Zero-point energy of AsF₂⁻ with the exact kinetic energy

In AsF₂⁻, let ρ₁ and ρ₂ be the vectors from the central As to the two F atoms, in units of 1.845 Å, and θ the angle between them. Put uᵢ = 1/|ρᵢ|, zᵢ = 1 − uᵢ and d = cos θ + 0.082. With the commonest isotopes and the centre of mass removed, in cm⁻¹,

H = −0.2607(∇₁² + ∇₂²) − (0.2571∇₁ + 0.2571∇₂)² + V₁ + V₂ + 0.2607(u₁² + u₂²)(38700d² + 24900d³) + W,
Vᵢ = 212000zᵢ² − 307000zᵢ³ + 20000000zᵢ⁶,
W = 36000z₁z₂ + 6200(z₁u₁d + z₂u₂d).

The potential was fitted to B3LYP/def2-TZVPPD gradients near equilibrium, except for the sixth powers, which were added to keep each Vᵢ above most of its quadratic term. The rounded numbers define H. Bound the lowest of its levels E₀ ≤ E₁ ≤ … with zero angular momentum and no exchange symmetry imposed. All claims are about this model, not about experiment.

Bounds, including any figure marked "at least", are rounded outwards (lower ones down, upper ones up), and the coefficients of inequalities in the safe direction. Gaps and percentages come from the printed bounds.

Three steps lead to a solvable operator below H. The term with the sum of gradients is the central As atom's kinetic energy, which is nonnegative and is dropped. By Sturm's theorem Vᵢ ≥ 175000zᵢ². And completing squares, 36000z₁z₂ ≥ −18000(z₁² + z₂²) and 6200zᵢuᵢd ≥ −6360zᵢ² − 5800·0.2607uᵢ²d².

At zero angular momentum ψ depends only on the lengths ρᵢ and on c = cos θ, and on ρ₁ρ₂ψ each −∇ᵢ² acts as −∂²/∂ρᵢ² + uᵢ²L², with L² = −∂_c(1 − c²)∂_c. What is left therefore separates, since both bonds see the same angular operator L² + 32900d² + 24900d³. Its lowest levels λ are at least 179.6, 537.76 and 892.46, as found in Legendre polynomials with the potential among high degrees replaced by its minimum.

Each bond is then a Kratzer problem k(−∂²/∂ρ² + λu²) + Dz², with levels D(1 − g/n²) for g = D/k and n = v + ½ + √(g + λ + ¼), v = 0, 1, …. For As–F, k = 0.2607 and D = 175000 − 18000 − 6360 = 150640, so g ≈ 577829 and the lowest has n − √g ≈ 0.618290 and an energy of at least 244.75. Adding the two bonds' energies at the same λ, for quanta (v₁, v₂, angular), gives E₀ ≥ 489.5 from (0, 0, 0), E₁ ≥ 675.64 from (0, 0, 1), E₂ ≥ 859.76 from (0, 0, 2) and E₃ ≥ 884.1 from (0, 1, 0) (200 ms).

That bound on E₀ is 148.2 under the best upper bound below, or 23% of E₀. In the best trial state below (uncertified), the central atom's kinetic energy accounts for 63.0 of it, the lowered stretching curves for 44.1 and the cross terms for 38.8; the other 2.3 is gained by relaxing the state.

Temple's inequality needs a bound on E₁ above E₀ ≈ 637.7, and 675.64 leaves a margin of only 38. Call the separable operator H₀. The levels of H₀ + t(H − H₀) rise with t, so a lower bound at one t holds at all larger t, and for H. If at some t a level's Ritz value is under the known bound on the next, Lehmann's method bounds that level and all lower ones from below. Starting from the separable state (0, 0, 2), with 520 functions (28 s):

t | known | Ritz value of the level beneath, at this t | new bounds
0.96 | E₂ ≥ 859.76 | 850.8 | E₁ ≥ 850.8

Now take ρ₁^806.3 exp(−805ρ₁) ρ₂^806.3 exp(−805ρ₂) (1 − cos θ)^94(1 + cos θ)^80 times a polynomial in ρ₁, ρ₂ and cos θ. All integrals are rational multiples of its norm (4.0 s). The Ritz energy ε is an upper bound, and with E₁ ≥ 850.8 and the variance σ², Temple's lower bound is ε − σ²/(850.8 − ε), provided that the denominator is positive.

degree | functions | ε | σ² | Temple's bound | gap/E₀
0 | 1 | 640.1 | 1732 | 631.8 | 1.3%
2 | 10 | 638.1 | 360.9 | 636.3 | 0.28%
4 | 35 | 637.731 | 5.901 | 637.703 | 0.0044%
6 | 84 | 637.72812 | 0.1082 | 637.72760 | 8.2×10⁻⁵%
8 | 165 | 637.728064 | 0.003642 | 637.728046 | 2.8×10⁻⁶%
10 | 286 | 637.728063 | 0.0001722 | 637.728061 | 3.1×10⁻⁷%

So 637.728061 ≤ E₀ ≤ 637.728063 for AsF₂⁻. The harmonic frequencies of this H are 549.95, 507.74 and 223.05, and half their sum, 640.37, is too high by at least 2.6. The best state has ⟨zᵢ⟩ = 0.00268 and ⟨d⟩ = −0.0033, uncertified.

Gaps and ratios use the printed bounds unless stated. Intermediate decimals and uncertified values are each rounded from full precision. The final lower bound is the row of degree 10.